Three charges in a plane: a lower bound from the local energy, built term by term

Particles 1, 2 and 3 move in the xy plane with masses 1, 4 and 2 and charges −1, −1 and 1.5, and their centre of mass is at rest. The distances of 1 and 2 from 3 are a and b, and from each other u. Throughout, ∇² stands for Σ∇ᵢ²/mᵢ and ∇f·∇g for Σ∇ᵢf·∇ᵢg/mᵢ, summed over the moving particles. E is the ground-state energy. In units with ħ = 1, in which the Coulomb energy of unit charges at unit distance is 1,
  H = −∇²/2 + V, with V = −3/(2a) − 3/(2b) + 1/u.
A large variational calculation gives E ≈ −6.6069 (computed), and the continuum starts at −6. The task is to prove a lower bound without a basis set.

The configurations are |a − b| ≤ u ≤ a + b. The cosines of the triangle's angles at 1, 2 and 3 are c₁ = (a² + u² − b²)/(2au), c₂ = (b² + u² − a²)/(2bu) and c = (a² + b² − u²)/(2ab). The lowest state is unique and has no nodes, so it is a function of a, b and u. With Δ = ∇²,
  |∇a|² = 3/2, |∇b|² = 3/4, |∇u|² = 5/4, ∇a·∇b = c/2, ∇a·∇u = c₁, ∇b·∇u = c₂/4, Δa = 3/(2a), Δb = 3/(4b), Δu = 5/(4u).

The local energy of φ = exp(−S) is
  W = Hφ/φ = V + ΔS/2 − |∇S|²/2.
For any state ψ of this form, integration by parts gives ⟨ψ|H − W|ψ⟩ = ∫|∇ψ − ψ∇φ/φ|²/2 ≥ 0, so E ≥ inf W (Barta's inequality). Here S must be finite inside the region. It may have cusps, but no kink across a surface, which would add a delta function to W. W is concave in the coefficients of S, so optimizing them is a convex problem with one constraint for each configuration, and only a few constraints are active. Adding a multiple of f to S changes W at the rate Δf/2 − ∇S·∇f. It can raise the best bound by at most its coefficient times the sum of these rates, weighted by the active constraints' Lagrange multipliers. Limits are for ε → 0⁺. Where W diverges, the constraint is that its leading coefficient is not negative, and the rates are those of that coefficient. The rates use the printed coefficients. Multipliers and optimized values are only computed. The multipliers add up to 1, apart from those where W diverges, and negligible ones are left out. “Proved” means that W ≥ the bound, with its denominators cleared, was verified rigorously for all configurations by Bernstein subdivision. Proved bounds are rounded down, and the gaps and their percentages come from the bounds and E as printed.

Start with S = αa + βb + γu, for which
  W = 3(α − 2)/(4a) + 3(β − 4)/(8b) + (5γ + 8)/(8u) − 3α²/4 − 3β²/8 − 5γ²/8 − αβc/2 − αγc₁ − βγc₂/4.
With γ = 0, β = 4 and α = 2, E ≥ −13 is proved, which leaves a gap of 6.4 to the computed E.
At the optimum, the active constraints are:
  (1) a = 1/ε + 0.5, b = 0.5, u = 1/ε (particle 1 far away, in line on the same side of 3): W → −3α²/4 − αβ/2 − αγ − 3β²/8 + βγ/4 − 5γ²/8 + 3β/4 − 3, multiplier 0.5
  (2) a = 0.5, b = 1/ε + 0.5, u = 1/ε (particle 2 far away, in line on the same side of 3): W → −3α²/4 − αβ/2 + αγ − 3β²/8 − βγ/4 − 5γ²/8 + 3α/2 − 3, multiplier 0.5
  (3) a = 0.5 + ε, b = ε, u = 0.5 (particle 2 at 3, in line on the same side of 3): εW → 3β/8 − 3/2, multiplier 9.7
  (4) a = ε, b = 0.5 + ε, u = 0.5 (particle 1 at 3, in line on the same side of 3): εW → 3α/4 − 3/2, multiplier 5.7
Constraint (1) lies on a = 1/ε + ℓ, b = ℓ, u = 1/ε for some ℓ, where
  W → 3(β − 4)/(8ℓ) − 3(α + β/3 + 2γ/3)²/4 − 7(β − γ)²/24.

Each new term comes from a scan of simple ones, with constants sized from the variational wave function. Every candidate in turn is added, with all the coefficients roughly optimized, and one is picked by how much of the gap it closes, with a penalty for a long Δf. The other candidates shown are sampled afterwards, favouring those that gain, but leaving out any that beat it or nearly tie. Pairs of the candidates shown are tried too, though some may be skipped. A pair is kept only if it looks clearly better than those tried that include the term picked and have no tiny coefficient. The search also tries dropping a term that it added earlier, or changing any constant in it. These tries are reported only when they are adopted.

Round 1. About 190 candidates are tried for a term δf, including these:
  f = a²/(b + u), Δf = 6/(b + u) − 3a²/(4b(b + u)²) − 5a²/(4u(b + u)²) − 2a(c + 2c₁)/(b + u)² + a²(4 + c₂)/(b + u)³.
  f = ln(0.5 + a + b − u), Δf = 3/(2a(0.5 + a + b − u)) + 3/(4b(0.5 + a + b − u)) − 5/(4u(0.5 + a + b − u)) − (7 + 2c − 4c₁ − c₂)/(2(0.5 + a + b − u)²).
  f = ln(0.5 + a²), Δf = 12/(1 + 2a²)².
  f = b²/(a + u), Δf = 3/(a + u) − 3b²/(2a(a + u)²) − 5b²/(4u(a + u)²) − b(2c + c₂)/(a + u)² + b²(11 + 8c₁)/(2(a + u)³).
One more from the sample is left out, because its weighted sum of rates is unreliable.
With all the coefficients optimized again:
  f | rates at (1), (2), (3), (4) | weighted sum | best δ | bound
  a²/(b + u) | −5.8, 0, −0.38, 0 | −6.6 | −0.49 | −11.1
  ln(0.5 + a + b − u) | −5.5, −7, 0.75, 1.5 | 9.6 | no gain (meaning under about 1% of what is left to gain)
  ln(0.5 + a²) | 0, −4, 0, 0 | −2 | no gain
  b²/(a + u) | 0, −5.5, 0, −0.75 | −7.0 | −0.19 | −12.2
Keep a²/(b + u), so that S = αa + βb + γu + δa²/(b + u).
With δ = −0.5, γ = 1, β = 3.65 and α = 2, E ≥ −11.2 is proved, which leaves a gap of 4.6.
At the optimum, the active constraints are:
  (1) a = 1/ε, b = 1/ε² + 1/ε, u = 1/ε² (both far away, in line on the same side of 3): W → −3α²/4 − αβ/2 + αγ − 3β²/8 − βγ/4 − 5γ²/8, multiplier 0.82
  (2) a = 1.62/ε, b = 1.25/ε, u = 0.87/ε (both far away, 32° apart as seen from 3): multiplier 0.18
  (3) a = ε, b = 1/ε + ε, u = 1/ε (particle 1 at 3, particle 2 far away, in line on the same side of 3): εW → 3α/4 − 3/2, multiplier 4
  (4) a = ε, b = 0.11ε, u = 1.11ε (both at 3, in line on opposite sides of 3): the coefficient of 1/ε in W, multiplier 1.1

Round 2. About 190 candidates are tried for a term ηf, including these:
  f = ln(1 + b + u), Δf = 3/(4b(1 + b + u)) + 5/(4u(1 + b + u)) − (4 + c₂)/(2(1 + b + u)²).
  f = b²/(a + u).
  f = ln(0.5 + a + b), Δf = 3/(2a(0.5 + a + b)) + 3/(4b(0.5 + a + b)) − (9 + 4c)/(4(0.5 + a + b)²).
  f = (b − u)³/(0.3 + a)², Δf = 9(b − u)²/(4b(0.3 + a)²) − 15(b − u)²/(4u(0.3 + a)²) + 3(4 − c₂)(b − u)/(0.3 + a)² − 3(b − u)³/(a(0.3 + a)³) + 6(2c₁ − c)(b − u)²/(0.3 + a)³ + 9(b − u)³/(0.3 + a)⁴.
  f = ln(3 + (b − u)²), Δf = 3(b − u)/(2b(3 + (b − u)²)) − 5(b − u)/(2u(3 + (b − u)²)) + (4 − c₂)/(3 + (b − u)²) + 2(b − u)²(c₂ − 4)/(3 + (b − u)²)².
  f = ln(0.3 + b), Δf = 3/(4b(0.3 + b)) − 3/(4(0.3 + b)²).
With all the coefficients optimized again:
  f | rates at (1), (2), (3), (4) | weighted sum | best η | bound
  ln(1 + b + u) | 0, 0, 0, 4.0 | 4.4 | 0.62 | −9.9
  b²/(a + u) | −4.0, −1.8, −0.75, 0.73 | −5.8 | −0.17 | −10.4
  ln(0.5 + a + b) | 0, 0, 0, 8.3 | 9.1 | 0.35 | −9.7
  (b − u)³/(0.3 + a)² | −3.8, −0.079, 0, 0 | −3.1 | no gain
  ln(3 + (b − u)²) | 0, 0, 0, 0 | 0 | no gain
  ln(0.3 + b) | 0, 0, 0, 11 | 12 | 0.34 | −9.0
Some of their pairs, including the one that looked best, as ηf + ζg:
  f | g | best η, ζ | bound
  ln(1 + b + u) | ln(3 + (b − u)²) | 0.64, −0.69 | −9.9
  b²/(a + u) | ln(0.5 + a + b) | −0.37, 0.20 | −8.3
  ln(3 + (b − u)²) | ln(0.3 + b) | 0.041, 0.35 | −9.0
  ln(0.5 + a + b) | ln(0.3 + b) | 0.12, 0.25 | −8.8
Keep b²/(a + u) and ln(0.5 + a + b), so that S = αa + βb + γu + δa²/(b + u) + ηb²/(a + u) + ζ ln(0.5 + a + b).
With ζ = 0.2, η = −0.38, δ = −0.47, γ = 0.4, β = 3.54 and α = 1.7, E ≥ −8.34 is proved, which leaves a gap of 1.7.
At the optimum, the active constraints are:
  (1) a = 0.138, b = 0.309, u = 0.313 (79° apart as seen from 3): multiplier 0.573
  (2) a = 1/ε, b = 1/ε² + 1/ε, u = 1/ε² (both far away, in line on the same side of 3): W → −3α²/4 − αβ/2 + αγ − αη/2 − 3β²/8 − βγ/4 − 3βη/4 − 5γ²/8 − γη/4 − 3η²/8, multiplier 0.22
  (3) a = 3.18, b = 0.18, u = 3 (in line on the same side of 3): multiplier 0.11
  (4) a = 0.642, b = 0.119, u = 0.617 (73° apart as seen from 3): multiplier 0.09
  (5) a = 0.03, b = 0.01, u = 0.04 (in line on opposite sides of 3): multiplier 0.007
  (6) a = 1/ε + ε, b = ε, u = 1/ε (particle 2 at 3, particle 1 far away, in line on the same side of 3): εW → 3β/8 − 3δ/8 − 3/2, multiplier 4

Round 3. About 180 candidates are tried for a term κf, including these:
  f = (a − b)²/(1 + u)², Δf = 3(a − b)/(a(1 + u)²) − 3(a − b)/(2b(1 + u)²) + (9 − 4c)/(2(1 + u)²) − 5(a − b)²/(2u(1 + u)³) + 2(a − b)(c₂ − 4c₁)/(1 + u)³ + 15(a − b)²/(2(1 + u)⁴).
  f = (a − b)/(1 + a + b), Δf = 3/(2a(1 + a + b)) − 3/(4b(1 + a + b)) − 3(a − b)/(2a(1 + a + b)²) − 3(a − b)/(4b(1 + a + b)²) − 3/(2(1 + a + b)²) + (9 + 4c)(a − b)/(2(1 + a + b)³).
  f = (a − b)²/(0.3 + u), Δf = 3(a − b)/(a(0.3 + u)) − 3(a − b)/(2b(0.3 + u)) + (9 − 4c)/(2(0.3 + u)) − 5(a − b)²/(4u(0.3 + u)²) + (a − b)(c₂ − 4c₁)/(0.3 + u)² + 5(a − b)²/(2(0.3 + u)³).
  f = (a − b)²/(0.3 + u)², Δf = 3(a − b)/(a(0.3 + u)²) − 3(a − b)/(2b(0.3 + u)²) + (9 − 4c)/(2(0.3 + u)²) − 5(a − b)²/(2u(0.3 + u)³) + 2(a − b)(c₂ − 4c₁)/(0.3 + u)³ + 15(a − b)²/(2(0.3 + u)⁴).
With all the coefficients optimized again:
  f | rates at (1), (2), (3), (4), (5), (6) | weighted sum | best κ | bound
  (a − b)²/(1 + u)² | 0.50, 0, −0.86, −0.20, 2.5, 0 | 0.19 | no gain
  (a − b)/(1 + a + b) | 2.1, 0, 0.24, −0.71, −12, 0 | 1.1 | 0.068 | −8.20
  (a − b)²/(0.3 + u) | 1.5, 0.41, −4.4, −0.43, 8.0, −0.75 | −2.5 | −0.26 | −7.87
  (a − b)²/(0.3 + u)² | 2.9, 0, −1.2, −0.57, 23, 0 | 1.6 | 0.024 | −8.23
Keep (a − b)²/(0.3 + u), so that S = αa + βb + γu + δa²/(b + u) + ηb²/(a + u) + ζ ln(0.5 + a + b) + κ(a − b)²/(0.3 + u).
With κ = −0.26, ζ = 0.23, η = −0.1, δ = −0.2, γ = 0.3, β = 3.36 and α = 1.45, E ≥ −7.91 is proved, which leaves a gap of 1.3.
At the optimum, the active constraints are:
  (1) a = 0.473, b = 0.103, u = 0.448 (70° apart as seen from 3): multiplier 0.81
  (2) a = 0.156, b = 0.424, u = 0.39 (67° apart as seen from 3): multiplier 0.16
  (3) a = 1/ε, b = 1/ε² + 1/ε, u = 1/ε² (both far away, in line on the same side of 3): multiplier 0.03
  (4) a = 0.035ε, b = ε, u = 1.035ε (both at 3, in line on opposite sides of 3): the coefficient of 1/ε in W, multiplier 0.038

Round 4. About 180 candidates are tried for a term νf, including these:
  f = ln(1 + u²), Δf = 5/(1 + u²)².
  f = u²/(0.5 + a + b)², Δf = 5/(0.5 + a + b)² − 3u²/(a(0.5 + a + b)³) − 3u²/(2b(0.5 + a + b)³) − 2u(4c₁ + c₂)/(0.5 + a + b)³ + 3u²(9 + 4c)/(2(0.5 + a + b)⁴).
  f = u²/(1 + a + b + u), Δf = 5/(1 + a + b + u) − 3u²/(2a(1 + a + b + u)²) − 3u²/(4b(1 + a + b + u)²) − u(25 + 16c₁ + 4c₂)/(4(1 + a + b + u)²) + u²(7 + 2c + 4c₁ + c₂)/(1 + a + b + u)³.
  f = (b − u)²/(0.5 + b + u), Δf = 3(b − u)/(2b(0.5 + b + u)) − 5(b − u)/(2u(0.5 + b + u)) + (4 − c₂)/(0.5 + b + u) − 3(b − u)²/(4b(0.5 + b + u)²) − 5(b − u)²/(4u(0.5 + b + u)²) + 2(b − u)/(0.5 + b + u)² + (4 + c₂)(b − u)²/(0.5 + b + u)³.
With all the coefficients optimized again:
  f | rates at (1), (2), (3), (4) | weighted sum | best ν | bound
  ln(1 + u²) | 0.58, 1.1, 0, 0 | 0.65 | 0.89 | −7.50
  u²/(0.5 + a + b)² | 0.99, 2.1, 0, 0 | 1.1 | 0.35 | −7.60
  u²/(1 + a + b + u) | 0.25, 0.59, 2.2, 0 | 0.36 | 0.99 | −7.62
  (b − u)²/(0.5 + b + u) | 1.4, 1.1, 0, 0 | 1.3 | 0.050 | −7.81
Keep ln(1 + u²), so that S = αa + βb + γu + δa²/(b + u) + ηb²/(a + u) + ζ ln(0.5 + a + b) + κ(a − b)²/(0.3 + u) + ν ln(1 + u²).
With ν = 0.9, κ = −0.5, ζ = 0.5, η = 0.03, δ = −0.02, γ = −0.5, β = 3.01 and α = 1.03, E ≥ −7.54 is proved, which leaves a gap of 0.93.
At the optimum, the active constraints are:
  (1) a = 0.927, b = 0.144, u = 0.913 (80° apart as seen from 3): multiplier 0.74
  (2) a = 0.264, b = 0.066, u = 0.228 (51° apart as seen from 3): multiplier 0.18
  (3) a = 0.103, b = 0.23, u = 0.203 (62° apart as seen from 3): multiplier 0.08
  (4) a = ε², b = ε + ε², u = ε (both at 3, in line on the same side of 3): ε²W → 3α/4 + 3ζ/2 − 3η/4 − 3/2, multiplier 0.65
  (5) a = ε, b = 1/ε + ε, u = 1/ε (particle 1 at 3, particle 2 far away, in line on the same side of 3): εW → 3α/4 − 3η/4 − 3κ/2 − 3/2, multiplier 0.2

Round 5. The term a²/(b + u) now adds little, as the others alone can reach −7.51.
Drop it, so that S = αa + βb + γu + ηb²/(a + u) + ζ ln(0.5 + a + b) + κ(a − b)²/(0.3 + u) + ν ln(1 + u²).
With ν = 0.9, κ = −0.5, ζ = 0.5, η = −0.02, γ = −0.46, β = 3.04 and α = 1, E ≥ −7.54 is proved, which leaves a gap of 0.93.
At the optimum, the active constraints are:
  (1) a = 0.89, b = 0.158, u = 0.884 (83° apart as seen from 3): multiplier 0.75
  (2) a = 0.26, b = 0.05, u = 0.21 (in line on the same side of 3): multiplier 0.16
  (3) a = 0.136, b = 0.231, u = 0.225 (70° apart as seen from 3): multiplier 0.09
  (4) a = ε², b = ε + ε², u = ε (both at 3, in line on the same side of 3): ε²W → 3α/4 + 3ζ/2 − 3η/4 − 3/2, multiplier 0.72
  (5) a = ε, b = 1/ε + ε, u = 1/ε (particle 1 at 3, particle 2 far away, in line on the same side of 3): εW → 3α/4 − 3η/4 − 3κ/2 − 3/2, multiplier 0.26

Round 6. About 180 candidates are tried for a term δf, including these:
  f = u/(0.5 + a + b), Δf = 5/(4u(0.5 + a + b)) − (4c₁ + c₂)/(2(0.5 + a + b)²) − 3u/(2a(0.5 + a + b)²) − 3u/(4b(0.5 + a + b)²) + u(9 + 4c)/(2(0.5 + a + b)³).
  f = (b − u)²/(0.3 + a)², Δf = 3(b − u)/(2b(0.3 + a)²) − 5(b − u)/(2u(0.3 + a)²) + (4 − c₂)/(0.3 + a)² − 3(b − u)²/(a(0.3 + a)³) + 4(2c₁ − c)(b − u)/(0.3 + a)³ + 9(b − u)²/(0.3 + a)⁴.
  f = ab/(1 + a + b)², Δf = 3a/(4b(1 + a + b)²) + 3b/(2a(1 + a + b)²) + c/(1 + a + b)² − a(9 + 4c)/(2(1 + a + b)³) − b(9 + 2c)/(1 + a + b)³ + 3ab(9 + 4c)/(2(1 + a + b)⁴).
  f = (b − u)²/(0.3 + a), Δf = 3(b − u)/(2b(0.3 + a)) − 5(b − u)/(2u(0.3 + a)) + (4 − c₂)/(0.3 + a) − 3(b − u)²/(2a(0.3 + a)²) + 2(2c₁ − c)(b − u)/(0.3 + a)² + 3(b − u)²/(0.3 + a)³.
  f = (u − a)²/(0.5 + a + u)².
With all the coefficients optimized again:
  f | rates at (1), (2), (3), (4), (5) | weighted sum | best δ | bound
  u/(0.5 + a + b) | 0.26, 2.7, 1.9, 0, 0 | 0.80 | 0.24 | −7.35
  (b − u)²/(0.3 + a)² | 1.5, 6.5, 8.2, 0, 0 | 2.9 | 0.16 | −7.24
  ab/(1 + a + b)² | −0.28, 0.48, −0.070, 0, 0 | −0.14 | −1.2 | −7.41
  (b − u)²/(0.3 + a) | 1.4, 3.7, 3.6, 0, 0 | 2.0 | 0.085 | −7.39
  (u − a)²/(0.5 + a + u)² | 0.15, 0.37, 3.0, 0, 0 | 0.44 | 0.066 | −7.49
Keep (b − u)²/(0.3 + a)², so that S = αa + βb + γu + ηb²/(a + u) + ζ ln(0.5 + a + b) + κ(a − b)²/(0.3 + u) + ν ln(1 + u²) + δ(b − u)²/(0.3 + a)².
With δ = 0.16, ν = 0.7, κ = −0.4, ζ = 0.46, η = −0.32, γ = −0.54, β = 3.34 and α = 1, E ≥ −7.27 is proved, which leaves a gap of 0.66.

So far, S = a + 3.34b − 0.54u − 0.32b²/(a + u) + 0.46 ln(0.5 + a + b) − 0.4(a − b)²/(0.3 + u) + 0.7 ln(1 + u²) + 0.16(b − u)²/(0.3 + a)²
gives E ≥ −7.27. The gap is 10% of the first one, and 110% of the binding energy. Optimized, all the terms give −7.24, and leaving out one that was added earlier would give:
  without b²/(a + u): −7.39
  without ln(0.5 + a + b): −11.9
  without (a − b)²/(0.3 + u): −8.9
  without ln(1 + u²): −7.58

The search went further. Those steps are left out, as each gained little or was not proved, but they did lead to a better bound. The best one proved is E ≥ −7.18, which leaves a gap of 0.57, and comes from
  S = 1.04a + 3.33b − 0.7u − 0.27b²/(a + u) + 0.45 ln(0.5 + a + b) − 0.4(a − b)²/(0.3 + u) + 0.22 ln(1 + u²) + 0.16(b − u)²/(0.3 + a)² + u²/(1 + u).